Bounds on Be₃¹⁰⁺ (isosceles triangle with apex angle 90°, R = 1.25 bohr) carried over from other molecules

Two electrons move in the continuum around fixed nuclei: Be(1) and Be(3) are each a distance R from Be(2), at an angle of 90°, where R = 1.25. In atomic units Ĥ = h₁ + h₂ + 1/r₁₂, with h = −∇²/2 − 4/r_Be(1) − 4/r_Be(2) − 4/r_Be(3). Energies omit the nuclear repulsion, 2·16/1.25 + 16/1.7678 ≈ 34.651. The point group is C2v, with Be(1) at (0, 0.88, −0.29), Be(2) at (0, 0, 0.59) and Be(3) at (0, −0.88, −0.29). How well do certified results for other charges and sizes bound the energy E of its lowest singlet and triplet, with no new integral?

Bounds are rounded outwards (lower ones down, upper ones up), with L/κ and its weighted sum rounded down and the cost of missing charge up. Percentages come from the printed numbers.

Let another molecule have the certified lower bound L, and fit on some of these centres when enlarged κ times. Scaling gives κT − ΣZ/r + 1/r₁₂ ≥ L/κ with its charges Z, where T is the kinetic energy. Averaging over equivalent placings shares those charges out. From a library of solved molecules of comparable charge and size, a linear program picks some, with weights w that use no more repulsion than Ĥ has (Σw ≤ 1), and leave a share t = 1 − Σwκ ≥ 0 of T. If charges totalling z are missing once w is rounded down, they and tT are bounded like a hydrogenic atom, which costs z²/t for singlets and 5z²/(8t) for triplets. Then E is at least Σ wL/κ less that cost. Each row names a molecule, its charges and the centres that it is put on, and κ is the first two centres' distance here over that in the molecule (rounded up if irrational).

singlets of diatomics | L | κ | Z at Be(1) | Z at Be(2) | L/κ | w
Be₂⁶⁺ (4, 4) on Be(1), Be(3) | −18.805 | 1.767767/2.5 ≈ 0.70711 | 4 | 0 | −26.595 | 0.171
C₂¹⁰⁺ (6, 6) on Be(1), Be(2) | −44.857 | 1.25/1.25 = 1 | 3 | 6 | −44.857 | 0.666
N₂¹²⁺ (7, 7) on Be(1), Be(3) | −57.682 | 1.767767/1.5 ≈ 1.17852 | 7 | 0 | −48.945 | 0.071
F₂¹⁶⁺ (9, 9) on Be(1), Be(3) | −94.620 | 1.767767/1.25 ≈ 1.41422 | 9 | 0 | −66.907 | 0.09
weighted sum |  | 0.99787053 | 3.989 | 3.996 | −43.9193 | 0.998

With z = 2·0.011 + 0.004 and t = 0.00212947, E ≥ −43.9193 − 0.3175 = −44.2368.

singlets of up to three centres | L | κ | Z at Be(1) | Z at Be(2) | L/κ | w
B₃¹³⁺ (5, 5, 5) on Be(1), Be(2), Be(3) | −43.979 | 1.25/1 = 1.25 | 5 | 5 | −35.184 | 0.8
weighted sum |  | 1 | 4 | 4 | −28.1472 | 0.8

No charge is missing, so E ≥ −28.1472. From above, the library's best singlet trial function for this shape, that of B₃¹³⁺ (5, 5, 5) on Be(1), Be(2), Be(3), with κ = 1.25, has T ≤ 20.269, 1/r₁₂ ≤ 1.555 and Σ1/r ≥ 3.429 at Be(1)/Be(3) and 6.300 at Be(2), so E ≤ 20.269/1.25² + (1.555 − 8·3.429 − 4·6.300)/1.25 ≤ −27.889.

triplets of diatomics | L | κ | Z at Be(1) | Z at Be(2) | L/κ | w
Be₂⁶⁺ (4, 4) on Be(1), Be(3) | −18.805 | 1.767767/2.5 ≈ 0.70711 | 4 | 0 | −26.595 | 0.17
C₂¹⁰⁺ (6, 6) on Be(1), Be(2) | −44.837 | 1.25/1.25 = 1 | 3 | 6 | −44.837 | 2/3
N₂¹²⁺ (7, 7) on Be(1), Be(3) | −57.681 | 1.767767/1.5 ≈ 1.17852 | 7 | 0 | −48.944 | 0.07
F₂¹⁶⁺ (9, 9) on Be(1), Be(3) | −94.619 | 1.767767/1.25 ≈ 1.41422 | 9 | 0 | −66.906 | 0.09
weighted sum |  | 29899547/30000000 | 3.98 | 4 | −43.8602 | 299/300

With z = 2·0.02 and t = 100453/30000000, E ≥ −43.8602 − 0.2987 = −44.1589.

triplets of up to three centres | L | κ | Z at Be(1) | Z at Be(2) | L/κ | w
B₃¹³⁺ (5, 5, 5) on Be(1), Be(2), Be(3) | −43.022 | 1.25/1 = 1.25 | 5 | 5 | −34.418 | 0.8
weighted sum |  | 1 | 4 | 4 | −27.5344 | 0.8

No charge is missing, so E ≥ −27.5344. From above, the library's best triplet trial function for this shape, that of B₃¹³⁺ (5, 5, 5) on Be(1), Be(2), Be(3), with κ = 1.25, has T ≤ 23.649, 1/r₁₂ ≤ 0.976 and Σ1/r ≥ 4.291 at Be(1)/Be(3) and 4.945 at Be(2), so E ≤ 23.649/1.25² + (0.976 − 8·4.291 − 4·4.945)/1.25 ≤ −27.370.

Solving this system directly shows the losses. In brackets is each bound's distance from the direct upper bound, relative to the ionization energy (the ion's ground energy, from a separate trial function, less this level's upper bound: −14.695 + 27.907 = 13.212 for ¹A₁, −14.695 + 27.378 = 12.683 for ³B₂):

spin | direct enclosure | direct, without electron repulsion | carried lower bounds | carried upper bound
singlet | [−27.908141, −27.907600] | −29.418 (11%) | −44.2368 (124%), −28.1472 (1.8%) | −27.889 (0.14%)
triplet | [−27.378431, −27.378164] | −28.186 (6.4%) | −44.1589 (132%), −27.5344 (1.2%) | −27.370 (0.064%)

The carried bounds alone put the triplet at least 0.3546 above the singlet.